Quantum free energy of a double well coupled linearly to an oscillator at T = 1/3

With ħ and Boltzmann's constant 1, H = (p_x² + p_y²)/2 + V on the whole plane, and V = −x² + (9/2)(−(1/2)x + y)² + (1/2)x⁴. Bound F = −T ln Z, where Z = tr e^(−H/T).

Bounds are rounded outwards (lower ones down, upper ones up), and the gaps between them come from the printed numbers, unless stated otherwise.

Expanded, V = (1/2)x⁴ + (1/8)x² − (9/2)xy + (9/2)y².

Take a Gaussian state centred at 0 with covariances [1/2, 3/16; 3/16, 1/4] in position and [15/19, −9/19; −9/19, 27/19] in momentum. By Wick, ⟨x⁴⟩ = 3/4, ⟨x²⟩ = 1/2, ⟨xy⟩ = 3/16 and ⟨y²⟩ = 1/4, so ⟨H⟩ = 21/19 + 3/8 + 1/16 − 27/32 + 9/8 = 1109/608. The covariances' product has eigenvalues (n + ½)² = (87 − 3√13)/304, (87 + 3√13)/304, and those Bose occupations give the entropy S = Σ[(n + 1)ln(n + 1) − n ln n] ≈ 0.2560. Any state has ⟨H⟩ − TS ≥ F (Gibbs–Bogoliubov), so F ≤ 1.7387.

Oscillator states |n,m⟩ of frequencies 3/2 and 3 have ⟨H⟩ = (1/3)n² + (7/6)n + 3m + 25/12, whose lowest values are 2.083, 3.583, 5.083, 5.750, 6.583, 8.083. By Peierls's inequality their Boltzmann factors sum to at most Z, so all those with n, m ≤ 17 together give F ≤ 2.0797.

From below, V = (53/40)x² − (9/2)xy + (9/2)y² − 18/25 + P with P = (1/2)(x² − 6/5)² ≥ 0. Dropping P lowers every level, and leaves a harmonic well with floor −18/25, Hessian [53/20, −9/2; −9/2, 9] and ω² = 0.31768, 11.33232. The floor plus Σ T ln(2 sinh(ω/2T)), about −0.72000 + 0.21389 + 1.68316, gives F ≥ 1.1770.

Golden–Thompson, tr e^(A+B) ≤ tr e^A e^B, puts F above its classical value: Z ≤ (T/2π) ∫e^(−V/T). The first factor is 0.053052, and interval arithmetic puts the integral at most 3.5457, so F ≥ 0.5569.

Jensen's inequality for paths about their centroid (Feynman–Hibbs) smears V with variance 1/(12T) = 1/4 into (1/2)x⁴ + (7/8)x² − (9/2)xy + (9/2)y² + 5/4. The same formula then bounds Z from below, with an integral of at least 0.023519, so F ≤ 2.2289.

Another split, picked for its gap in a larger basis, is V = (21/8)x² − (9/2)xy + (9/2)y² − 25/8 + P with P = (1/2)(x² − 5/2)². Now keep P, and let Π project on the harmonic well's states of few quanta. The levels of ΠHΠ bound F from above. Replacing P by the smaller PΠ(ΠPΠ)⁻¹ΠP (Bazley–Fox) bounds it from below, and changes only finitely many harmonic levels, so the rest sum exactly. Gaps are relative to the estimated mean energy above V's minimum, Δ ≈ 2.29.
quanta | states | F ≥ | F ≤ | gap/Δ | time
1 | 3 | 1.506 | 1.868 | 16% | <0.01 s
2 | 6 | 1.654 | 1.690 | 1.6% | <0.01 s
4 | 15 | 1.6635 | 1.6716 | 0.35% | <0.01 s
6 | 28 | 1.66533 | 1.66615 | 0.036% | <0.01 s
8 | 45 | 1.66544 | 1.66569 | 0.011% | 0.01 s
12 | 91 | 1.6654890 | 1.6654945 | 0.00024% | 0.03 s
16 | 153 | 1.6654898 | 1.6654901 | 1.3×10⁻⁵% | 0.08 s
With 15 states the first levels lie in [1.707, 1.713], [2.36, 2.40], [3.62, 3.71], [4.87, 4.97], [5.26, 5.38], [5.78, 5.83]. With the first split, 45 states would leave an unrounded gap of 0.95% of Δ.

These are the bounds on F over a range of temperatures, with each simple method's parameters chosen anew.
T | harmonic: F ≥ | classical: F ≥ | 153 states | Gaussian: F ≤ | Peierls: F ≤ | Hibbs: F ≤
2/3 | 0.883 | 0.722 | [1.465, 1.466] | 1.584 | 2.007 | 1.598
1/3 | 1.177 | 0.556 | [1.665, 1.666] | 1.739 | 2.080 | 2.229
1/6 | 1.259 | 0.265 | [1.705, 1.706] | 1.763 | 2.084 | 3.491
1/12 | 1.274 | 0.002 | [1.708, 1.709] | 1.763 | 2.084 | 6.690